The spin of six strongly repelling electrons on a seven-dot piece of the triangular lattice

The dots, with one orbital each, lie on a triangular grid:

 1   2   3
   4   5   6
         7

The 11 nearest-neighbour bonds are 1–2–3, 4–5–6–7, 1–4, 2–4, 2–5, 3–5, 3–6 and 5–7. The Hamiltonian is H = −t Σ hᵢⱼ + U Σ nᵢ↑nᵢ↓, where hᵢⱼ = Σσ (c†ᵢσ cⱼσ + h.c.) hops along a bond. Here t = 1, so energies are in units of t.

This finite Hubbard model holds six electrons, and E(S) is its lowest energy with total spin S. Which spin does the ground state have at large U, and from which U on can that be proved?

Each U that suffices for the proof is rounded up, as are bounds marked ≤. Ratios come from the printed numbers.

The one-electron levels are −3.3940, −1.5930, −0.2012, 0.5586, 1, 1.7727 and 1.8569. The fully polarized state fills the lowest six, for an energy of −1.8569 at any U. There is one hole, and the product of the matrix elements −t is negative around the loop through dots 1, 2 and 4, so Nagaoka's sign condition fails. Let T be the hopping, P project on states with no doubly occupied dot, and Q = 1 − P. At U = ∞ only PTP is left.

S | multiplets in P | in Q | lowest of T | lowest of PTP
0 | 35 | 455 | −10.3764 | −2.90084
1 | 63 | 525 | −9.6166 | −2.86538
2 | 35 | 105 | −7.0236 | −2.68448
3 | 7 | 0 | −1.8569 | −1.85692

The singlet wins at U = ∞, and since that state feels no repulsion, its energy E* ≈ −2.90084 is an upper bound at every U. For another spin, let γ be the height of PTP above E*, and κ the depth of T below E*, so that Q(H − E*)Q ≥ U − κ. With B = QTP, the Schur complement shows that this spin lies above E* once U > κ + ‖B(PTP − E*)⁻¹B†‖, and more crudely once U > κ + ‖B‖²/γ. For S = 1 the crude value is about 6.7158 + 21.69/0.03546. Keeping all of QHQ gives the exact U at which the spin passes E*. Each value is rounded up and verified (0.3 s in all), and covers every larger U. S = 3 has no states in Q, and stays above E*.

S | κ | γ | ‖B‖² | U that suffices: crude | with the resolvent | with all of QHQ
1 | 6.7158 | 0.03546 | 21.69 | 619 | 602 | 594
2 | 4.1228 | 0.21636 | 15.19 | 74.4 | 72.8 | 67.4

So the ground state is a singlet for every U ≥ 594. The crude test asks for 1.04 times that, and the resolvent for 1.01 times. The singlet's own energy is lower at finite U, and an upper bound found at one U holds for all smaller U. Using it in place of E* extends the proof a step at a time.

from U | E(0) ≤ | first other spin to reach it | proved down to U
594 | −2.9385 | 1 | 288
288 | −2.9785 | 1 | 186
186 | −3.0210 | 1 | 135
135 | −3.0661 | 1 | 105
105 | −3.1130 | 1 | 84.3
84.3 | −3.1646 | 1 | 69.6
69.6 | −3.2195 | 1 | 58.6
58.6 | −3.2784 | 1 | 50.1

Together these prove S = 0 for all U ≥ 50.1, where we stop. Uncertified values of E(S) − E*, for the spins that depend on U, are:

U | S = 0 | S = 1 | S = 2
10 | −1.957 | −1.807 | −1.061
20 | −1.062 | −0.960 | −0.478
50 | −0.441 | −0.378 | −0.073
100 | −0.223 | −0.173 | 0.070
200 | −0.112 | −0.069 | 0.143
500 | −0.045 | −0.007 | 0.187
1000 | −0.022 | 0.014 | 0.202

Other electron numbers N < 7 go the same way.

N | E* | other S | κ | γ | ‖B‖² | U with the resolvent | with all of QHQ
2 | −5.5317 (S = 0) | 1 | −0.5447 | 0.5447 | 0.00 | 0 | 0
3 | −6.1904 (S = 1/2) | 3/2 | −1.0022 | 1.0022 | 0.00 | 0 | 0
4 | −6.0003 (S = 0) | 1 | 2.5819 | 0.3425 | 16.14 | 43.2 | 37.5
4 | the same | 2 | −1.3707 | 1.3707 | 0.00 | 0 | 0
5 | −4.8497 (S = 1/2) | 3/2 | 3.1739 | 0.4274 | 16.02 | 37.5 | 32.1
5 | the same | 5/2 | −1.2201 | 1.2201 | 0.00 | 0 | 0